Second-order bounds on the number of promoted electrons in chloroprene

Chloroprene, C₄H₅Cl, is the planar all-trans zigzag CH₂–C(Cl)–CH–CH₂, numbered 1 to 4 in that order, with Cl5 on C2. Its chain bonds lie in the yz plane at ±30° to +y, with the even atoms towards +z, and all its angles are 120°. It has C1–C2 = 1.35, C2–C3 = 1.47, C3–C4 = 1.35, C2–Cl5 = 1.75 and C–H = 1.09 Å. Ĥ is the Coulomb Hamiltonian of 6 π electrons (40 more are frozen) in 5 orbitals: π₁² π₂² π₃² of Hartree–Fock (RHF) in cc-pVDZ, and the 2 virtual π combinations closest to the STO-3G space. Its rounded integrals define a finite-basis problem, not the continuum one. Energies are in Eh, with totals counted from E(RHF) = −613.849 Eh. The Fock levels are π₁ −0.523 (53% on Cl5), π₂ −0.417 (40% on Cl5), π₃ −0.328 (35% on C1), π₄ 0.201 (34% on C1) and π₅ 0.358 (34% on C3). Percentages are uncertified weights of orbitals on atoms and, below, of vectors in excitations i → a of the RHF determinant (only the largest are listed).

ψ is the lowest of 50 ¹A′ states (in Cs), and A is the number of promoted electrons, the total occupation of the orbitals that RHF leaves empty. Operators are projected on these states. Enclose ⟨A⟩ in ψ with a width quadratic in the error of the trial states φ: the normalized Møller–Plesset wavefunctions through a given order. A sharp floor under the second level may be used. Bounds are rounded outwards. Widths are taken from the printed bounds; other table entries, intermediate steps and diagnostics use unrounded values.

As exceptions, shares of the width and ratios quoted in the text come from the printed numbers. The bound s on the sine of φ's angle to ψ is rounded up.

The one-electron matrix of A has the rounded eigenvalues 0 (×3), 1 (×2). Filling the unrounded ones from either end with 3 pairs gives A₋ = 0 ≤ A ≤ A₊ = 4. The second ¹A′ level (25% π₂ → π₄), rounded down, is β = 0.280. A verified Cholesky factorization of Ĥ − β plus a rank-one term proves that only ψ lies below it (this step needs the whole matrix, and is not timed below). Let E and a be the means in φ, r = (Ĥ − E)φ, σ = ‖r‖ and f = (A − a)φ. By Temple and Eckart, the sine of φ's angle to ψ is at most s = σ/√(σ² + (β − E)²).

For x ⊥ φ, subtracting [Ĥ, |x⟩⟨φ| − |φ⟩⟨x|] from A leaves ⟨A⟩ unchanged since ψ is an eigenstate (the hypervirial theorem). In φ, the mean becomes a′ = a − 2⟨r, x⟩ and the spread ρ = ‖f − Kx‖, where K is Ĥ − E projected off φ. Splitting ψ along and across φ then puts ⟨A⟩ between a′ ∓ 2sρ + s²(A∓ − a′ ∓ 2σ‖x‖), and solving Kx ≈ f removes the term linear in s.

Order 4 has E = −0.0519 and σ = 0.01143, so s = 0.01143/√(0.01143² + 0.3319²) ≈ 0.0345. It has a = 0.13516, ‖f‖ = 0.5072 and ⟨r, f⟩ = −0.00357. On f, K has mean 0.71618 and root mean square 0.73253, so the best multiple is x = (0.71618/0.73253²) f = 1.33 f, with ρ = 0.5072×√(1 − (0.71618/0.73253)²) ≈ 0.107. With x minimizing ρ among m vectors f, Kf, …:
m | ms | ρ | ‖x‖ | a′ | 2sρ | lower | upper
0 | – | 0.507 | 0 | 0.13516 | 0.0349 | 0.100 | 0.175
1 | 0.1 | 0.107 | 0.677 | 0.14469 | 0.00734 | 0.137 | 0.157
2 | 0.3 | 0.0397 | 0.734 | 0.14599 | 0.00273 | 0.143 | 0.154
4 | 0.6 | 0.00960 | 0.753 | 0.14616 | 0.000661 | 0.1453 | 0.1515
8 | 0.9 | 0.000317 | 0.757 | 0.14626 | 2.18×10⁻⁵ | 0.1460 | 0.1509
16 | 1 | 5.67×10⁻⁷ | 0.757 | 0.14626 | 3.90×10⁻⁸ | 0.1460 | 0.1509

At m = 8 the bounds are 0.14626 − 2.18×10⁻⁵ − 0.00118×(0.146 + 0.017) and 0.14626 + 2.18×10⁻⁵ + 0.00118×(3.854 + 0.017). The two terms in ρ are then 0.89% of the width, against 93% at m = 0. The last x is 43% π₃² → π₄², 22% π₂ π₃ → π₄ π₅ and 11% π₁ π₃ → π₄ π₅, and its largest contributions to a′ − a are 0.0030 (π₃² → π₄²), 0.0022 (π₂ π₃ → π₄ π₅) and 0.0012 (π₁ π₃ → π₄ π₅).

Diagonalization gives 0.146732, from which these errors are counted. Each row uses the first m within 15% of its best width, and the last column divides its width by 0.147, the distance from RHF's 0 to the uncertified true 0.147 (A₋ or A₊ marks a bound no better than that):
φ | dimension | σ | s | error of a | of the last a′ | width at m = 0 | m used | lower | upper | relative width
RHF | 1 | 0.192 | 0.567 | −0.15 | −0.15 | 1.3 | 0 | A₋ | 1.3 | 8.8
order 1 | 28 | 0.0893 | 0.269 | −0.10 | −0.032 | 0.49 | 2 | 0.08 | 0.42 | 2.3
order 2 | 50 | 0.0442 | 0.134 | −0.055 | −0.0078 | 0.28 | 4 | 0.132 | 0.211 | 0.54
order 3 | 50 | 0.0226 | 0.0680 | −0.026 | −0.0019 | 0.16 | 4 | 0.142 | 0.164 | 0.15
order 4 | 50 | 0.0114 | 0.0345 | −0.012 | −0.00047 | 0.075 | 8 | 0.1460 | 0.1509 | 0.033
order 6 | 50 | 0.00270 | 0.00812 | −0.0017 | −2.8×10⁻⁵ | 0.018 | 8 | 0.14668 | 0.14697 | 0.0020
order 8 | 50 | 0.000601 | 0.00181 | −9.8×10⁻⁵ | −2.3×10⁻⁶ | 0.0039 | 16 | 0.146729 | 0.146743 | 9.5×10⁻⁵

For RHF the commutator gains less than 15%. From order 1 to order 8, s falls 150-fold, the plain width 130-fold and the corrected one 24000-fold. Every other configuration has A ≥ 1, so the RHF determinant has a weight of at least 0.853257 in ψ. The largest changes of occupation from RHF are π₁ −0.021, π₂ −0.038, π₃ −0.088, π₄ +0.094 and π₅ +0.053 (uncertified).

Changing C2–Cl5 from 1.75 Å, with new orbitals, order 8 gives:
C2–Cl5 | RHF | range | s | m | ρ | a′ | lower | upper
1.50 Å | 0 | [0, 4] | 0.0018 | 16 | 4.9×10⁻⁷ | 0.142239 | 0.142238 | 0.142251
1.90 Å | 0 | [0, 4] | 0.0019 | 16 | 5.4×10⁻⁷ | 0.148569 | 0.148567 | 0.148582
2.10 Å | 0 | [0, 4] | 0.0019 | 16 | 4.8×10⁻⁷ | 0.150468 | 0.150467 | 0.150482

So ⟨A⟩ rises at each step from 1.50 Å to 2.10 Å.